Two strictly correlated electrons in a row of two model atoms

On a continuous line, the density ρ is a sum of normalized peaks, with weights 1 for exp(−2|x|) and 1 for exp(−3|x − 5|). Pairs at distance d repel with w = exp(−d/4). V is the least mean repulsion of any plan, a joint distribution of the two positions with density ρ.

Bounds on the repulsion are rounded outwards (lower ones down, upper ones up). Gaps come from the printed numbers.

Let N(x) be the mean number to the left of x. For falling, convex w, Seidl's plan is optimal (Colombo, De Pascale and Di Marino): draw t uniformly from (0, 1), and put the electrons where N(x) = t and t + 1. It keeps the count in every interval as steady as whole numbers allow. Here the electrons' territories meet at x = 3.00.

To bound its energy, cut t into K equal slices. Since w is convex, a pair's mean repulsion in a slice is at least w at its mean distance (Jensen), and at most the chord of w there, drawn across all distances that the positions' ranges allow (w at the least, if they are unbounded). For K = 5, with the chords from unrounded positions:
t | ranges of the positions | mean positions | repulsion ≥ | ≤
0 to 0.2 | −∞ to −0.46, 3.00 to 4.69 | −0.958, 4.366 | 0.264 | 0.422
0.2 to 0.4 | −0.46 to −0.11, 4.69 to 4.93 | −0.26, 4.82 | 0.280 | 0.281
0.4 to 0.6 | −0.11 to 0.11, 4.93 to 5.07 | 0.00, 5.00 | 0.286 | 0.287
0.6 to 0.8 | 0.11 to 0.46, 5.07 to 5.31 | 0.26, 5.18 | 0.292 | 0.294
0.8 to 1 | 0.46 to 3.00, 5.31 to ∞ | 0.95, 5.64 | 0.309 | 0.562

Averaging over the slices, with the last upper bound standing for V in gap/V:
K | V ≥ | V ≤ | gap/V | time
1 | 0.286 | 1.000 | 249% | 0.01 s
2 | 0.286 | 0.540 | 88% | 0.02 s
5 | 0.2862 | 0.3692 | 29% | 0.01 s
20 | 0.2868 | 0.3010 | 4.9% | 0.04 s
100 | 0.28684 | 0.28845 | 0.56% | 0.2 s
500 | 0.286852 | 0.287019 | 0.058% | 0.8 s

The dual certificate is the Kantorovich potential u, whose slope at x is the leftward force from the other electron when one is at x. With u(−∞) = 0, uncertified and from unrounded positions:
x | ρ | N(x) | the other | u′ | u
−1.5 | 0.050 | 0.025 | 4.0 | 0.063 | 0.310
−1 | 0.14 | 0.068 | 4.3 | 0.066 | 0.342
−0.5 | 0.37 | 0.184 | 4.7 | 0.069 | 0.376
0 | 1.0 | 0.500 | 5.0 | 0.072 | 0.411
0.5 | 0.37 | 0.816 | 5.3 | 0.075 | 0.448
1 | 0.14 | 0.932 | 5.7 | 0.078 | 0.486
1.5 | 0.050 | 0.975 | 6.0 | 0.081 | 0.526
2 | 0.019 | 0.991 | 6.3 | 0.085 | 0.567
2.5 | 0.0076 | 0.997 | 6.7 | 0.088 | 0.610
3.5 | 0.018 | 1.005 | −2.3 | −0.059 | 0.626
4 | 0.075 | 1.025 | −1.5 | −0.063 | 0.596
4.5 | 0.33 | 1.112 | −0.8 | −0.067 | 0.563
5 | 1.5 | 1.500 | 0.0 | −0.072 | 0.528
5.5 | 0.33 | 1.888 | 0.7 | −0.076 | 0.491
6 | 0.075 | 1.975 | 1.5 | −0.081 | 0.452

Moving the peaks, with their shapes fixed (K = 200):
centres | V ≥ | V ≤
0, 2.5 | 0.53079 | 0.53127
0, 3.75 | 0.39138 | 0.39186
0, 7.5 | 0.15361 | 0.15458
0, 10 | 0.0822 | 0.0833